Casimir inequalities for a spin-(½, ½, 5/2, 1, ½) Heisenberg strip with five sites, one triangle and one pendant spin per cell

Each cell n ∈ ℤ has spins aₙ, bₙ, cₙ, dₙ and fₙ of lengths ½, ½, 5/2, 1 and ½ (ħ = 1), and

H = Σₙ [aₙ·bₙ + bₙ·cₙ + aₙ·cₙ + cₙ·dₙ + dₙ·aₙ₊₁ + dₙ·fₙ].

Bound the ground-state energy per cell, e, in exact rationals by adding angular momenta.

Bounds and percentage ranges are rounded outwards (lower ends down, upper ends up), but a fraction's decimal after ≈ is rounded to the nearest. The gap and percentages come from the printed bounds.

Averaged over n, let x = ⟨aₙ·bₙ⟩, y = ⟨bₙ·cₙ⟩, z = ⟨aₙ·cₙ⟩, u = ⟨cₙ·dₙ⟩, v = ⟨dₙ·aₙ₊₁⟩ and w = ⟨dₙ·fₙ⟩, so that e = x + y + z + u + v + w. A block here is two groups of spins, with one coupling inside each and one between them. The pairs in a group of total length A add up to [A(A + 1) − Σs(s + 1)]/2, and groups of lengths A ≥ B have a scalar product in [−B(A + 1), AB]. A block's lowest level is a linear inequality on the means, and a linear program combines these.

Single bonds give x ≥ −3/4, y ≥ −7/4, z ≥ −7/4, u ≥ −7/2, v ≥ −1 and w ≥ −1, so e ≥ −3/4 − 7/4 − 7/4 − 7/2 − 1 − 1 = −39/4 = −9.75.

Blocks of three spins:
- With a₁ + c₁ of length 2 or 3, 6 b₁·(a₁ + c₁) + a₁·c₁ is at least −9 − 7/4 = −43/4 or −12 + 5/4 = −43/4, so 6x + 6y + z ≥ −43/4 (the last optimum had −67/4).
- a₂·(d₁ + c₂) ≥ −½×(7/2 + 1), so z + v ≥ −9/4 (was −11/4).
- d₁·(c₁ + f₁) ≥ −1×(3 + 1), so u + w ≥ −4 (was −9/2).
Then e = (1/6)(6x + 6y + z) + (5/6)(z + v) + (u + w) + (1/6)v ≥ −43/24 − 15/8 − 4 − 1/6 = −47/6 ≈ −7.8333. An optimal point is x = 1/12, y = −5/3, z = −5/4, u = −3, v = −1, w = −1.

Blocks of four spins:
- d₁·(c₁ + f₁ + a₂) ≥ −1×(7/2 + 1), so u + v + w ≥ −9/2 (was −5).
Then e = (1/6)(6x + 6y + z) + (5/6)(z + v) + (1/6)(u + v + w) + (5/6)(u + w) ≥ −43/24 − 15/8 − 3/4 − 10/3 = −31/4 = −7.75. An optimal point is x = 1/4, y = −7/4, z = −7/4, u = −7/2, v = −1/2, w = −1/2. Such blocks of five or six gain nothing in x, y, z, u, v and w alone.

All two-group blocks of up to six among seven consecutive spins (ordered a₁, b₁, c₁, d₁, f₁, a₂, …), with 30 unknowns, stay at −31/4.

From above, take products of blocks in which two groups at full length are coupled to their least total spin. The projection theorem gives the moments, and a bond between blocks has their product. Periods of 1 and 2 cells were searched.
- Single spins, repeated every two cells: point a₁, b₁, d₁, c₂, f₂ up and c₁, f₁, a₂, b₂, d₂ down. Then x = 1/4, y = −5/4, z = −5/4, u = −5/2, v = −1/2 and w = −1/2, so e ≤ −23/4 = −5.75.
- Pairs, repeated every two cells: couple c₁ with b₁ to total spin 2, pointing down, so that ⟨b₁·c₁⟩ = −7/4, ⟨cᶻ₁⟩ = −7/3 and ⟨bᶻ₁⟩ = 1/3; likewise c₂ with b₂, pointing up; point a₁, d₁, f₂ up and f₁, a₂, d₂ down. Then x = 1/6, y = −7/4, z = −7/6, u = −7/3, v = −1/2 and w = −1/2, so e ≤ −73/12 ≈ −6.0833.
- Up to five spins, repeated every two cells: couple c₁ + f₁ (spin 3) with a₁ + b₁ + d₁ (spin 2) to total spin 1, pointing up, so that, for example, ⟨a₁·c₁⟩ = −5/3, ⟨c₁·d₁⟩ = −10/3, ⟨a₁·f₁⟩ = −1/3, ⟨d₁·f₁⟩ = −2/3, ⟨cᶻ₁⟩ = 5/3, ⟨fᶻ₁⟩ = 1/3, ⟨aᶻ₁⟩ = −1/4 and ⟨dᶻ₁⟩ = −1/2; likewise c₂ + f₂ with a₂ + b₂ + d₂, pointing down. Then x = 1/4, y = −5/3, z = −5/3, u = −10/3, v = −1/8 and w = −2/3, so e ≤ −173/24 ≈ −7.2083.

Numerically, locally translation-invariant density matrices on 9 spins certify e ≥ −7.560 (2 s for the best cluster tried), and a matrix-product state of bond dimension 32 certifies e ≤ −7.496 (6 s). The gap between the rational bounds −31/4 and −173/24 is 0.542, about 7.2% of |e| ≈ 7.496. By the numerical bounds, the rational lower bound's own error is 35 to 47% of that gap.

The matrix-product state has x = 0.240, y = −1.740, z = −1.656, u = −3.229, v = −0.434 and w = −0.678 (uncertified). Its excess over −31/4 is the sum of each inequality's slack times its multiplier:

inequality | slack | multiplier | product
6x + 6y + z ≥ −43/4 | 0.094 | 1/6 | 0.016
z + v ≥ −9/4 | 0.160 | 5/6 | 0.133
u + v + w ≥ −9/2 | 0.159 | 1/6 | 0.027
u + w ≥ −4 | 0.093 | 5/6 | 0.078

These products, from the rounded means, add up to 0.254.

With coupling J on the w bonds, e = x + y + z + u + v + Jw. Other blocks then matter too:
- d₁·(c₁ + a₂) ≥ −1×(3 + 1), so u + v ≥ −4.

J | optimal x, y, z, u, v, w | e ≥
0 to 1 | 1/4, −7/4, −7/4, −7/2, −1/2, −1/2 | −29/4 − (1/2)J
1 to 4 | 1/4, −7/4, −7/4, −3, −1/2, −1 | −27/4 − J